Valence bonds for a Heisenberg magnet on a graph of six sites and eight bonds

Site i has spin sᵢ and spin vector Sᵢ (ħ = 1). Enclose the lowest level E₀ of total spin 0, for
  (a) H = 2S₁·S₂ + 2S₁·S₃ + S₁·S₄ + 2S₂·S₃ + S₂·S₄ + S₃·S₄ + S₄·S₅ + 3S₅·S₆, with all spins 1/2
  (b) H = 2S₁·S₂ + 2S₁·S₃ + S₁·S₄ + 2S₂·S₃ + S₂·S₄ + S₃·S₄ + S₄·S₅ + S₅·S₆, with all spins 1/2
  (c) H = −S₁·S₂ − S₁·S₃ + 2S₁·S₄ + 2S₂·S₃ − S₂·S₄ − S₃·S₄ + 2S₄·S₅ − S₅·S₆, with all spins 1/2

(a) Let (i j) be the singlet ↑ᵢ↓ⱼ − ↓ᵢ↑ⱼ. A basis is a = (1 2)(3 4)(5 6), b = (1 6)(2 3)(4 5), c = (1 2)(3 6)(4 5), d = (1 4)(2 3)(5 6), e = (1 6)(2 5)(3 4). The operator Tᵢⱼ = ½ − 2Sᵢ·Sⱼ is 1 minus the swap, and crossed bonds reduce by (1 3)(2 4) = (1 2)(3 4) + (1 4)(2 3). It turns a, b, c, d, e into
  T₁₂: 2a, −c, 2c, −a, −a
  T₁₃: a + d, b + c, b + c, a + d, −a − b − c − d
  T₁₄: −d, −d, a + b + c + d + e, 2d, a + b + c + d + e
  T₂₃: −d, 2b, −b, 2d, −b
  T₂₄: a + d, b + e, −a − b − d − e, a + d, b + e
  T₃₄: 2a, −e, −a, −a, 2e
  T₄₅: −c, 2b, 2c, −b, −b
  T₅₆: 2a, −d, −a, 2d, −a
Here H = 13/4 + K/2 with K = −2T₁₂ − 2T₁₃ − T₁₄ − 2T₂₃ − T₂₄ − T₃₄ − T₄₅ − 3T₅₆, and
  Ka = −15a + c
  Kb = −9b + 4d
  Kc = 4a − 9c
  Kd = b − 15d
  Ke = 6a + 3b + c + d − 4e

The characteristic polynomial is x⁵ + 52x⁴ + 1030x³ + 9640x² + 42313x + 68644 = (x + 4)(x² + 24x + 131)². The lowest root is −12 − √13 ≈ −15.6056. Hence E₀ = −11/4 − √13/2 ≈ −4.5528. The best single pairing, (1 4)(2 3)(5 6), has −9/2, so resonance supplies about 1.2% of E₀.

(b) Here H = 11/4 + K/2 with K = −2T₁₂ − 2T₁₃ − T₁₄ − 2T₂₃ − T₂₄ − T₃₄ − T₄₅ − T₅₆, and
  Ka = −11a + c
  Kb = −9b + 2d
  Kc = 2a − 9c
  Kd = b − 11d
  Ke = 4a + 3b + c + d − 4e

The characteristic polynomial is x⁵ + 44x⁴ + 754x³ + 6256x² + 24929x + 37636 = (x + 4)(x² + 20x + 97)². The lowest root is −10 − √3 ≈ −11.7321. Hence E₀ = −9/4 − √3/2 ≈ −3.1160. The best single pairing, (1 4)(2 3)(5 6), has −3, so resonance supplies about 3.7% of E₀.

(c) Here H = 1/4 + K/2 with K = T₁₂ + T₁₃ − 2T₁₄ − 2T₂₃ + T₂₄ + T₃₄ − 2T₄₅ + T₅₆, and
  Ka = 8a + 2c + 6d
  Kb = −6b + d
  Kc = −5a − 3c − 3d − 3e
  Kd = 2b − 4d
  Ke = −5a + 2b − 3c − 3d + e

The characteristic polynomial is x⁵ + 4x⁴ − 56x³ − 256x² + 164x + 1232 = (x² + 10x + 22)(x³ − 6x² − 18x + 56). At x = −4 − u, x³ − 6x² − 18x + 56 is −(u³ + 18u² + 78u + 32), which has no zero for u ≥ 0. The lowest root is −5 − √3 ≈ −6.7321. Hence E₀ = −9/4 − √3/2 ≈ −3.1160. The best single pairing, (1 6)(2 3)(4 5), has −3, so resonance supplies about 3.7% of E₀.